Three-index conditions on a few orbitals: dicyanoacetylene (C₄N₂), (8e, 8o)

The model geometry is linear, with these bond lengths in Å: C1–N1, C4–N2 1.15; C1–C2, C3–C4 1.36; C2–C3 1.22. H is the Coulomb Hamiltonian of 8 electrons in the 8 natural orbitals of a ¹Ag CASSCF/cc-pVDZ solution, with 15 inner orbitals (7 ag, 6 b₁u, 1 b₂u, 1 b₃u) kept full. This finite model is defined by its integrals in double precision, and its lower bounds say nothing about the continuum.

Orbitals (D2h labels; main atomic weights):
1 (b₂g), 2 (b₃g): π(C–N); C1/C4 2p 50%, N 2p 47%
3 (b₂u), 4 (b₃u): π(C–N); N 2p 56%, C1/C4 2p 42%
5 (b₂g), 6 (b₃g): π*(C–N); N 2p 52%, C1/C4 2p 42%
7 (b₂u), 8 (b₃u): π*(C–N); C1/C4 2p 52%, N 2p 43%

The determinant Φ with occupations |22220000⟩ lies at −260.2842 hartree. E is H's lowest singlet eigenvalue, in millihartree (mEh) from there, and −E will be called the correlation energy. On which orbitals must T1 and T2′ be imposed to mend the DQG lower bound?

Energy bounds are rounded outwards (lower ones down, upper ones up). The gaps and percentages that follow come from the printed numbers.

⟨H⟩ is linear in the one- and two-electron density matrices (the moments), so its minimum under conditions that every state obeys is a lower bound, here certified in interval arithmetic. The minimizing moments are called the optimum. With annihilators a, occupations n = a†a and their total N, ⟨B†B⟩ ≥ 0 for any linear combination B of monomials aa (D), a†a† (Q) or a†a (G). For aaa (T1) or a†aa (T2), the three-electron terms cancel in ⟨B†B + BB†⟩ ≥ 0. T2′ is ⟨B†B + CC†⟩ ≥ 0, where C is of type a†aa and B adds single annihilators to it. The moments are spin-invariant, and obey the sum rules ⟨X(N − 8)⟩ = ⟨XS_z⟩ = 0 for X = 1 or a†a.

Full CI (468 ¹Ag functions) gives a state Ψ with the leading weights |22220000⟩ 0.879, |21120110⟩ 0.017, |12211001⟩ 0.017, |22111100⟩ 0.0078, |11221100⟩ 0.0061, |22202000⟩ 0.0060 and occupations 1.939, 1.939, 1.932, 1.932, 0.071, 0.071, 0.057, 0.057. Ψ proves E ≤ −164.815 and is numerically exact, so a lower bound's gap to that is its own slack. DQG gives E ≥ −171.93 in 0.1 s, a gap of 7.115 mEh, or 4.3% of the correlation energy.

Restricted to k orbitals, T1 and T2′ are matrices with one row for each operator, or k(2k² − k + 1) spin-adapted rows. The DQG optimum, with (uncertified) occupations 1.935, 1.935, 1.924, 1.924, 0.079, 0.079, 0.062, 0.062, violates them by over 10⁻⁵ on 0 of the 28 pairs, 10 of the 56 triples and 49 of the 70 quadruples of orbitals. An eigenvalue is the least value of a condition's mean square over B with coefficients of norm 1. Each line below adds the conditions on one of the most violated sets to DQG, or on all sets of a size at once, as separate matrices.
orbitals | rows | lowest eigenvalue | E ≥ | DQG gap closed
{1,6,7} | 48 | −0.0022 | −171.93 | 0%
{2,5,8} | 48 | −0.0022 | −171.93 | 0%
{1,5,8} | 48 | −0.00089 | −171.93 | 0%
{3,4,5,6} | 116 | −0.0092 | −171.90 | 0.4%
{1,2,7,8} | 116 | −0.0087 | −171.90 | 0.4%
{1,4,6,7} | 116 | −0.0044 | −171.92 | 0.1%
{2,3,5,8} | 116 | −0.0044 | −171.92 | 0.1%
all pairs | 392 | – | −171.93 | 0%
all triples | 2688 | – | −171.92 | 0.1%
all quadruples | 8120 | – | −171.78 | 2.1%

Now grow the best of those quadruples, 3, 4 [π(C–N)] and 5, 6 [π*(C–N)], by adding each time the orbital that exposes the lowest eigenvalue. With 116 rows on {3,4,5,6} (0.1 s), E ≥ −171.90: 0.4% of the DQG gap is closed.

Adding orbital 1, 2, 7 or 8 would expose an eigenvalue of −0.0028, −0.0028, −0.0021 or −0.0021, so 1 [π(C–N)] is next. With 230 rows on {1,3,4,5,6} (0.2 s), E ≥ −171.88: 0.7% of the DQG gap is closed.

Adding orbital 2, 7 or 8 would expose an eigenvalue of −0.0097, −0.0036 or −0.0068, so 2 [π(C–N)] is next. With 402 rows on {1,2,3,4,5,6} (0.3 s), E ≥ −171.74: 2.7% of the DQG gap is closed.

Adding orbital 7 or 8 would expose an eigenvalue of −0.0076 or −0.0076, so 7 [π*(C–N)] is next. The previous optimum violates T1 on the enlarged set. For B = a₇↑a₆↑a₂↑ (braces are anticommutators), {B†, B} = n₂↑n₆↑n₇↑ + (1−n₂↑)(1−n₆↑)(1−n₇↑) = 1 − n₂↑ − n₆↑ − n₇↑ + n₂↑n₆↑ + n₂↑n₇↑ + n₆↑n₇↑ has the mean 0.0011 in Ψ, but −0.0004 in that optimum.
The previous optimum violates T2′ on the enlarged set. Take B₁ = a†₆↓a₇↑a₃↑, B₂ = a†₇↓a₆↑a₃↑ and B₃ = a†₇↓a₇↑a₂↑.
rounded mean of | Ψ | optimum
{B₁†, B₁} = n₃↑(1−n₆↓)n₇↑ + (1−n₃↑)n₆↓(1−n₇↑) = n₆↓ − n₃↑n₆↓ + n₃↑n₇↑ − n₆↓n₇↑ | 0.0161 | 0.0179
{B₂†, B₂} = n₃↑n₆↑(1−n₇↓) + (1−n₃↑)(1−n₆↑)n₇↓ | 0.0166 | 0.0157
{B₃†, B₃} = n₂↑n₇↑(1−n₇↓) + (1−n₂↑)(1−n₇↑)n₇↓ | 0.0164 | 0.0132
{B₁†, B₂} = −[n₃↑ + (1−n₃↑)]a†₇↑a†₇↓a₆↓a₆↑ = −a†₇↑a†₇↓a₆↓a₆↑ | −0.0096 | −0.0107
{B₁†, B₃} = −[n₇↑ + (1−n₇↑)]a†₃↑a†₇↓a₆↓a₂↑ = −a†₃↑a†₇↓a₆↓a₂↑ | −0.0103 | −0.0136
{B₂†, B₃} = [(1−n₇↓) + n₇↓]a†₃↑a†₆↑a₇↑a₂↑ = a†₃↑a†₆↑a₇↑a₂↑ | 0.0150 | 0.0142
For B = B₁ − B₂ + 2B₃, the last column gives ⟨B†B + BB†⟩ = 0.0179 + 0.0157 + 4×0.0132 + 2×0.0107 − 4×0.0136 − 4×0.0142 = −0.0034, against 0.0163 in Ψ. With 644 rows on {1,2,3,4,5,6,7} (0.6 s), E ≥ −170.66: 18% of the DQG gap is closed.

Orbital 8 [π*(C–N)] comes last. The previous optimum violates T1 on the enlarged set. Take B₁ = a₈↓a₈↑a₄↑, B₂ = a₅↓a₅↑a₄↑ and B₃ = a₈↓a₅↑a₁↑.
rounded mean of | Ψ | optimum
{B₁†, B₁} = n₄↑n₈↑n₈↓ + (1−n₄↑)(1−n₈↑)(1−n₈↓) = 1 − n₄↑ − n₈↑ − n₈↓ + n₄↑n₈↑ + n₄↑n₈↓ + n₈↑n₈↓ | 0.0174 | 0.0200
{B₂†, B₂} = n₄↑n₅↑n₅↓ + (1−n₄↑)(1−n₅↑)(1−n₅↓) | 0.0155 | 0.0148
{B₃†, B₃} = n₁↑n₅↑n₈↓ + (1−n₁↑)(1−n₅↑)(1−n₈↓) | 0.0142 | 0.0121
{B₁†, B₂} = [n₄↑ + (1−n₄↑)]a†₈↑a†₈↓a₅↓a₅↑ = a†₈↑a†₈↓a₅↓a₅↑ | 0.0096 | 0.0125
{B₁†, B₃} = [n₈↓ + (1−n₈↓)]a†₄↑a†₈↑a₅↑a₁↑ = a†₄↑a†₈↑a₅↑a₁↑ | −0.0146 | −0.0157
{B₂†, B₃} = [n₅↑ + (1−n₅↑)]a†₄↑a†₅↓a₈↓a₁↑ = a†₄↑a†₅↓a₈↓a₁↑ | −0.0093 | −0.0068
For B = 2B₁ − B₂ + 2B₃, the last column gives ⟨B†B + BB†⟩ = 4×0.0200 + 0.0148 + 4×0.0121 − 4×0.0125 − 8×0.0157 + 4×0.0068 = −0.0052, against 0.0239 in Ψ.
The previous optimum violates T2′ on the enlarged set. Take B₁ = a†₇↓a₅↑a₁↑ and B₂ = a†₇↓a₈↑a₄↑.
rounded mean of | Ψ | optimum
{B₁†, B₁} = n₁↑n₅↑(1−n₇↓) + (1−n₁↑)(1−n₅↑)n₇↓ = n₇↓ + n₁↑n₅↑ − n₁↑n₇↓ − n₅↑n₇↓ | 0.01783 | 0.02207
{B₂†, B₂} = n₄↑(1−n₇↓)n₈↑ + (1−n₄↑)n₇↓(1−n₈↑) | 0.01370 | 0.01093
{B₁†, B₂} = [(1−n₇↓) + n₇↓]a†₁↑a†₅↑a₈↑a₄↑ = a†₁↑a†₅↑a₈↑a₄↑ | −0.01458 | −0.01568
In the last column the cross term's size exceeds the Cauchy–Schwarz limit √(0.02207×0.01093) = 0.01553. For B = 2B₁ + 3B₂, ⟨B†B + BB†⟩ = 4×0.02207 + 9×0.01093 − 12×0.01568 = −0.00151, against 0.01966 in Ψ. With 968 rows on {1,2,3,4,5,6,7,8} (1.3 s), E ≥ −166.468: 77% of the DQG gap is closed, and 1.653 mEh (1.0% of the correlation energy) is left.

Leaving one orbital out loses part of the full gain, from DQG to T1 and T2′ on all orbitals:
orbital | occupation in Ψ | E ≥ | share of the full gain lost
1 [π(C–N)] | 1.939 | −170.63 | 76%
2 [π(C–N)] | 1.939 | −170.63 | 76%
3 [π(C–N)] | 1.932 | −170.66 | 77%
4 [π(C–N)] | 1.932 | −170.66 | 77%
5 [π*(C–N)] | 0.071 | −170.71 | 78%
6 [π*(C–N)] | 0.071 | −170.71 | 78%
7 [π*(C–N)] | 0.057 | −170.66 | 77%
8 [π*(C–N)] | 0.057 | −170.66 | 77%